Delsarte–Yudin bounds for 71 particles on the sphere S² with the inverse-cube repulsion 1/r³

N = 71 classical particles lie on the unit sphere in ℝ³, and r is the chord between two. The energy E sums 1/r³ over all 2485 pairs, and E₀ is its minimum.

Bounds are rounded outwards (lower ones down, upper ones up). Gaps come from the printed bounds, and shares of the gap are rounded so that they add up.

With t = x·y = 1 − r²/2, a pair has f(t) = 1/(2 − 2t)^(3/2). The zonal polynomials of S² are P₁ = t, P₂ = (3t² − 1)/2, P₃ = (5t³ − 3t)/2, P₄ = (35t⁴ − 30t² + 3)/8, P₅ = (63t⁵ − 70t³ + 15t)/8, P₆ = (231t⁶ − 315t⁴ + 105t² − 5)/16, … By the addition theorem, each structure factor S_k = 1 + (2/71) Σ_pairs P_k(t) is a sum of squares. For h = Σ c_k P_k,
E = 2520.5 c₀ − 35.5 h(1) + Σ_pairs (f − h) + 35.5 Σ_(k≥1) c_k S_k,
so E₀ ≥ 2520.5 c₀ − 35.5 h(1) if h ≤ f and c₁, c₂, … ≥ 0.

Where should h touch f? The uniform moments are ⟨t^j⟩ = 0, 1/3, 0, 1/5, 0, 1/7, 0, 1/9, 0, … If S₁ to S_m vanished, a particle's 70 partners would have Σ t^j = 71⟨t^j⟩ − 1 = −1, 68/3, −1, 66/5, −1, 64/7, −1, 62/9, −1, … up to j = m. Rule m, the Gauss or Radau quadrature for these sums, puts w partners at each root t of a polynomial. As f's derivatives are nonnegative, its Hermite interpolant there is an h ≤ f. Each has c_k ≥ 0, and proves E₀ ≥ 35.5 Σ w f. The last column is the rule's own 1 + Σ w P_(m+1)(t), which no real configuration can make negative. The table skips some m, and its entries are calculated from the unrounded t and w.
m | polynomial | t (w) | f(t) | lower bound | S_(m+1)
1 | 70t + 1 | −0.014 (70) | 0.3461 | 860 | −34
2 | (t + 1)(207t − 65) | −1 (17.49), 0.314 (52.51) | 0.1250, 0.6223 | 1237 | −37
3 | 201t² + 6t − 65 | −0.584 (34.96), 0.554 (35.04) | 0.1774, 1.187 | 1696 | −26
4 | (t + 1)(325t² − 118t − 65) | −1 (7.76), −0.301 (35.82), 0.664 (26.42) | 0.1250, 0.2382, 1.817 | 2041 | −27
5 | 310t³ + 15t² − 180t − 3 | −0.778 (19.39), −0.017 (31.04), 0.747 (19.57) | 0.1491, 0.3449, 2.772 | 2408 | −21
7 | 1925t⁴ + 140t³ − 1590t² − 60t + 153 | −0.864 (12.11), −0.353 (22.71), 0.315 (22.74), 0.829 (12.44) | 0.1389, 0.2247, 0.6230, 5.011 | 2957 | −17
10 | (t + 1)(9471t⁵ − 3045t⁴ − 8610t³ + 2030t² + 1435t − 145) | −1 (1.92), −0.808 (11.03), −0.408 (16.76), 0.094 (18.02), 0.563 (14.55), 0.881 (7.71) | 0.1250, 0.1454, 0.2117, 0.4098, 1.223, 8.622 | 3444 | −14
13 | degree 7 | −0.952 (4.3), −0.758 (9.31), −0.443 (12.76), −0.059 (14.11), 0.331 (13.18), 0.665 (10.28), 0.898 (6.05) | 0.1296, 0.1517, 0.2041, 0.3245, 0.6458, 1.825, 10.78 | 3608.5 | −5.1
14 | degree 8 | −1 (0.97), −0.901 (5.79), …, 0.357 (12.37), 0.673 (9.84), 0.898 (5.95) | 0.1250, 0.1349, …, 0.6854, 1.893, 10.92 | 3616.1 | 1.1
At m = 15, the rule has a root outside (−1, 1). Rule 14 has S₁₆ = 17, S₁₇ = −1.3, S₁₈ = −4.9, S₁₉ = 0.31, S₂₀ = −0.068.

For an explicit h of degree 5, round the nodes to −0.8, −0.8, 0, 0, 0.7, 0.7 (doubled where h is tangent). Calculated unrounded and shown to 4 decimals, f's divided differences are
order 0: 0.1464, 0.1464, 0.3536, 0.3536, 2.1517, 2.1517
order 1: 0.122, 0.2589, 0.5303, 2.5687, 10.7583
order 2: 0.1712, 0.3392, 2.912, 11.6994
order 3: 0.2101, 1.7152, 12.5534
order 4: 1.0034, 7.2255
order 5: 4.1481
h = 0.1464 + 0.122(t + 0.8) + 0.1712(t + 0.8)² + 0.2101(t + 0.8)²t + 1.0034(t + 0.8)²t² + 4.1481(t + 0.8)²t²(t − 0.7)
= 0.3536 + 0.5303t − 0.7089t² − 0.1756t³ + 4.7367t⁴ + 4.1481t⁵
= 1.0646 + 2.2027 P₁ + 2.2341 P₂ + 1.7734 P₃ + 1.0827 P₄ + 0.5267 P₅.
Here f − h = (t + 0.8)²t²(t − 0.7)² f⁽⁶⁾(ξ)/720 ≥ 0, h(1) = 8.8842 and E₀ ≥ 2367.

Rule 14 violates S₁₇ ≥ 0. Linear programs go further, with h ≤ f proved in interval arithmetic.
degree | k > 14 held at S_k ≈ 0 | nearest shells t (w) with w ≥ 0.01, uncertified | lower bound | next S_k ≤ −0.002 (k ≤ 38) | seconds
17 | 17 | 0.357 (12.35), 0.673 (9.83), 0.898 (5.95) | 3616.2 | S₁₈ = −6.2 | 0.1
18 | 17, 18 | 0.364 (12.04), 0.675 (9.75), 0.899 (5.94) | 3617.0 | S₁₉ = −5.3 | 0.1
19 | 17, 18, 19 | 0.373 (11.45), 0.676 (9.64), 0.899 (5.92) | 3617.9 | S₂₀ = −7.5 | 0.1
20 | 17, 18, 19, 20 | 0.399 (9.34), 0.679 (9.42), 0.899 (5.9) | 3619.2 | S₂₁ = −7.3 | 0.1
38 | 17, 18, 19, 20, 21, 22, 23, 24, 25, 26, 29, 30, 33, 34, 35, 36, 37, 38 | 0.62 (5.35), 0.711 (5.24), 0.9 (5.78) | 3624.3 | – | 0.3

The best of 1000 numerical descents has, numerically, the point group C2, 36 kinds of site and the Delaunay coordinations 5 (×12), 6 (×59), with t from −1 to 0.915. Its verified energy gives 3624.3 ≤ E₀ ≤ 3644.8. Relative to the upper bound, the gap is 76% at degree 1, 66% at 2, 53% at 3, 44% at 4, 34% at 5, 19% at 7, 5.5% at 10, 1.0% at 13, 0.79% at 14, 0.78% at 17, 0.76% at 18, 0.74% at 19, 0.70% at 20 and 0.56% at 38.

Of the remaining gap of 20.5, Σ (f − h) supplies 49.4% (all shares are uncertified, and from unrounded values). Here the trial's pairs are assigned to the relaxed optimum's nearest shell in t, for the first 7 of 17:
r | partners, relaxed | partners, trial | share of gap
0.448 | 5.78 | 5.94 | 47.2%
0.760 | 5.24 | 5.32 | 1.6%
0.872 | 5.35 | 5.38 | 0.4%
1.122 | 8.98 | 9.01 | 0.2%
1.250 | 4.62 | 4.59 | under 0.1%
1.400 | 3.14 | 2.96 | under 0.1%
1.449 | 7.57 | 7.44 | under 0.1%
The S_k supply 50.6%, with 25.3% from those that the next table leaves out. Forbidding P_k at degree 38 adds the last column to the relative gap. A 0 means zero within the solvers' tolerance.
k | c_k | relaxed S_k | trial S_k | share of gap | loss
1 | 5.51 | 0 | 3.0×10⁻⁶ | under 0.1% | 88%
2 | 7.29 | 0 | 0.00018 | 0.2% | 72%
10 | 1.78 | 0 | 0.016 | 4.9% | 6.6%
12 | 0.566 | 0 | 0.022 | 2.2% | 2.1%
13 | 0.241 | 0 | 0.064 | 2.7% | 0.93%
14 | 0.0661 | 0 | 0.54 | 6.2% | 0.099%
15 | 0 | 5.9 | 6.8 | 0% | 0
16 | 0 | 7.4 | 4.4 | 0% | 0
17 | 0.0297 | 0 | 0.41 | 2.2% | 0.077%
18 | 0.0629 | 0 | 0.63 | 6.9% | 0.12%

No slack term can exceed the gap, so a ground state has every r ≥ 0.26 (by interval bounds on the last f − h; the trial's least is 0.413) and S₁ ≤ 20.5/(35.5c₁) ≤ 0.11, or |Σx| ≤ 2.8.